Bounds on the magnetization curve of the mixed-spin (1/2, 1) Heisenberg antiferromagnet on a modulated square lattice, J = (1, 1/2, 1, 2/3)

Spins 1/2 (A and D sites) and 1 (B and C sites) sit on an infinite square lattice with a periodic pattern of couplings. Its 2D cell has eight sites (A1, A2, B1, B2, C1, C2, D1, D2), and B2(0,−1) is B2 shifted by (0,−1) cells. Each cell's 16 bonds form four symmetry classes:
class 1, J₁ = 1: A1–B1, A1–B2(0,−1), A2–B1, A2–B2 (making chains)
class 2, J₂ = 1/2: C1–D1, C1–D2(−1,−1), C2–D1(1,0), C2–D2 (making chains)
class 3, J₃ = 1: B1–D1, B1–D2(−1,0), B2–D1(1,1), B2–D2 (making chains)
class 4, J₄ = 2/3: A1–C1, A1–C2, A2–C1(0,1), A2–C2 (making chains)
H = Σ J Sᵢ·Sⱼ − h Σ Sᶻᵢ counts each bond once, with ħ = 1. Bound the ground-state energy per site e at every h ≥ 0, and the field h* at which all spins become polarized.

Decimal bounds and ranges are rounded outwards (lower ends down, upper ends up). Gaps and the trial energy's size come from the rounded bounds.

Let c₁, c₂, c₃, c₄ be the mean of ⟨S·S⟩ over each class, and m that of ⟨Sᶻ⟩, which by site letter is m = (1/4)m(A) + (1/4)m(B) + (1/4)m(C) + (1/4)m(D). Then e = (1/2)c₁ + (1/4)c₂ + (1/2)c₃ + (1/3)c₄ − hm. A piece with total spin T has Tᶻ ≤ T, so any rising line under its levels, plotted against T, is an operator inequality in Tᶻ. Averaged over the piece's symmetry copies, it holds for these means in any state. S₁, S₂, … are a piece's spins as listed, and a sum of spins shares its letter with its quantum number.

The bond A1–B1 has levels −1, 1/2 at T = 1/2, 3/2, so c₁ ≥ max[−1, (3/2)m(A) + (3/2)m(B) − 7/4].
The bond D1–C1 likewise gives c₂ ≥ max[−1, (3/2)m(C) + (3/2)m(D) − 7/4].
The bond D1–B1 likewise gives c₃ ≥ max[−1, (3/2)m(B) + (3/2)m(D) − 7/4].
The bond A1–C1 likewise gives c₄ ≥ max[−1, (3/2)m(A) + (3/2)m(C) − 7/4].
(a) On the three-arm star {B1, A1, A2, D1}, K = S₂+S₃+S₄ and T = S₁+K give S₁·K = (1/2)T(T+1) − (1/2)K(K+1) − 1. Its lowest level for each T is −5/2, −1, 3/2 at T = 1/2, 3/2, 5/2, and Tᶻ averages to 2m(A) + m(B) + m(D). So
  2c₁ + c₃ ≥ max[−5/2, 3m(A) + (3/2)m(B) + (3/2)m(D) − 13/4, 5m(A) + (5/2)m(B) + (5/2)m(D) − 19/4].
(b) On the square {A1, D1, B1, C1} (opposite corners first), K = S₁+S₂, L = S₃+S₄ and T = K+L give K·L = (1/2)T(T+1) − (1/2)L(L+1) − (1/2)K(K+1). Its lowest level for each T is −2, −3, −1, 2 at T = 0, 1, 2, 3, and Tᶻ averages to m(A) + m(B) + m(C) + m(D). So
  c₁ + c₂ + c₃ + c₄ ≥ max[−3, 2m(A) + 2m(B) + 2m(C) + 2m(D) − 5, 3m(A) + 3m(B) + 3m(C) + 3m(D) − 7].
(c) On the two-arm star {A1, C1, C2}, K = S₂+S₃ and T = S₁+K give S₁·K = (1/2)T(T+1) − (1/2)K(K+1) − 3/8. Its lowest level for each T is −1, −3/2, 1 at T = 1/2, 3/2, 5/2, and Tᶻ averages to m(A) + 2m(C). So
  2c₄ ≥ max[−3/2, (5/2)m(A) + 5m(C) − 21/4].
(d) The three-arm star {B1, A1, D1, D2(−1,0)} has the levels of (a), and Tᶻ averages to m(A) + m(B) + 2m(D). So
  c₁ + 2c₃ ≥ max[−5/2, (3/2)m(A) + (3/2)m(B) + 3m(D) − 13/4, (5/2)m(A) + (5/2)m(B) + 5m(D) − 19/4].

Minimizing e under these, with c₁ ≤ 1/2, c₂ ≤ 1/2, c₃ ≤ 1/2, c₄ ≤ 1/2, |m(A)| ≤ 1/2, |m(B)| ≤ 1, |m(C)| ≤ 1 and |m(D)| ≤ 1/2, gives a broken line:
h | optimal c₁, c₂, c₃, c₄ | optimal m(A), m(B), m(C), m(D) | e ≥
0 to 2 | −5/6, −7/12, −5/6, −3/4 | 1/12, 1/4, 7/12, 1/12 | −59/48 − (1/4)h
2 to 5/2 | −5/6, −1/36, −5/6, −3/4 | −1/18, 2/3, 13/18, −1/18 | −157/144 − (23/72)h
5/2 to 17/6 | −5/6, 1/24, −5/6, −13/24 | −1/18, 2/3, 31/36, −1/18 | −289/288 − (17/48)h
17/6 to 37/12 | −5/6, −1/36, −5/6, −7/36 | −1/18, 2/3, 1, −1/18 | −391/432 − (7/18)h
37/12 to 7/2 | −1, 1/6, −1/2, −1/3 | −1/6, 2/3, 1, 1/6 | −59/72 − (5/12)h
7/2 to 25/6 | −1, 1/4, −1/4, −1/3 | −1/6, 2/3, 1, 1/3 | −97/144 − (11/24)h
25/6 to 29/6 | −1, 3/8, 0, −13/24 | −1/6, 2/3, 11/12, 1/2 | −169/288 − (23/48)h
29/6 to 109/21 | −1/3, 1/6, −1/3, 2/9 | 5/18, 2/3, 1, 5/18 | −47/216 − (5/9)h
above 109/21 | 1/2, 1/2, 1/2, 1/2 | 1/2, 1, 1, 1/2 | 19/24 − (3/4)h
As e is concave in h, and its slope is at least −3/4, only the corners need proof, each by a positive combination of the inequalities. For example:
  h = 0: e = (1/12)(2c₁ + c₃) + (1/4)(c₁ + c₂ + c₃ + c₄) + (1/12)c₄ + (1/12)(c₁ + 2c₃) ≥ −5/24 − 3/4 − 1/16 − 5/24 = −59/48
  h = 37/12: e = (1/16)(−m(C)) + (1/16)(2c₃ − 3m(B) − 3m(D)) + (5/72)(2c₁ + c₃) + (1/36)(4c₁ + 2c₃ − 6m(A) − 3m(B) − 3m(D)) + (1/4)(c₁ + c₂ + c₃ + c₄ − 2m(A) − 2m(B) − 2m(C) − 2m(D)) + (1/48)(4c₄ − 5m(A) − 10m(C)) ≥ −1/16 − 7/32 − 25/144 − 13/72 − 5/4 − 7/32 = −101/48
  h = 109/21: e = (5/56)(−m(C)) + (31/168)(2c₁ − 3m(A) − 3m(B)) + (1/8)(2c₂ − 3m(C) − 3m(D)) + (55/336)(2c₃ − 3m(B) − 3m(D)) + (5/336)(4c₁ + 2c₃ − 10m(A) − 5m(B) − 5m(D)) + (1/12)(4c₄ − 5m(A) − 10m(C)) + (1/28)(2c₁ + 4c₃ − 5m(A) − 5m(B) − 10m(D)) ≥ −5/56 − 31/48 − 7/16 − 55/96 − 95/672 − 7/8 − 19/56 = −521/168

Trial states give upper bounds. In the cone state the spins have azimuth 0° at A1, 0° at A2, 180° at B1, 180° at B2, 180° at C1, 180° at C2, 0° at D1, 0° at D2 in every cell, and one polar angle θ. So e ≤ −(19/24) sin²θ + (19/24) cos²θ − (3/4)h cos θ, which is least at cos θ = (9/38)h, up to 1.
State 1 has A1, A2, D1 and D2 down and the rest up: c₁ = −1/2, c₂ = −1/2, c₃ = −1/2, c₄ = −1/2 and m = 1/4, so e ≤ −19/24 − (1/4)h.
State 2 has all spins up: c₁ = 1/2, c₂ = 1/2, c₃ = 1/2, c₄ = 1/2 and m = 3/4, so e ≤ 19/24 − (3/4)h.

The pieces are added one at a time below. Gaps are relative to 0.791, the size of the trial energy at h = 0. The last column is what the inequalities allow once e is at most the trial energy, before that is rounded.
h | e ≥ from bonds | with (a) | with (b) | with (c) | with (d) | e ≤ | gap | m over its saturated value
0 | −1.584 | −1.459 | −1.271 | −1.250 | −1.230 | −0.791 (state 1) | 55% | ≤ 0.57
1 | −1.834 | −1.709 | −1.521 | −1.500 | −1.480 | −1.041 (state 1) | 55% | ≤ 0.65
2 | −2.084 | −1.973 | −1.771 | −1.750 | −1.730 | −1.291 (state 1) | 55% | 0.04 to 0.76
3 | −2.334 | −2.250 | −2.084 | −2.073 | −2.072 | −1.591 (cone) | 61% | 0.16 to 0.92
4 | −2.709 | −2.584 | −2.542 | −2.507 | −2.507 | −2.212 (cone) | 37% | 0.32 to 1.00
5 | −3.209 | −3.042 | −3.042 | −3.014 | −2.996 | −2.958 (state 2) | 4.8% | 0.60 to 1.00

Above h = 109/21 the lower bound equals the polarized state's energy, so h* ≤ 109/21. The cone is lower than that state up to h = 38/9. Small tilts εu, with u = 7, 7, −4, −4, −2, −2, 5, 5 on A1, A2, B1, B2, C1, C2, D1, D2, do better. As Σ(uᵢ − uⱼ)² is 484, 196, 324 and 324 by class, they change a cell's energy by ε²/2 times hΣSᵢuᵢ² − ΣJSᵢSⱼ(uᵢ − uⱼ)² = 114h − 561, which is negative for h < 187/38. So 4.921 ≤ h* ≤ 5.191.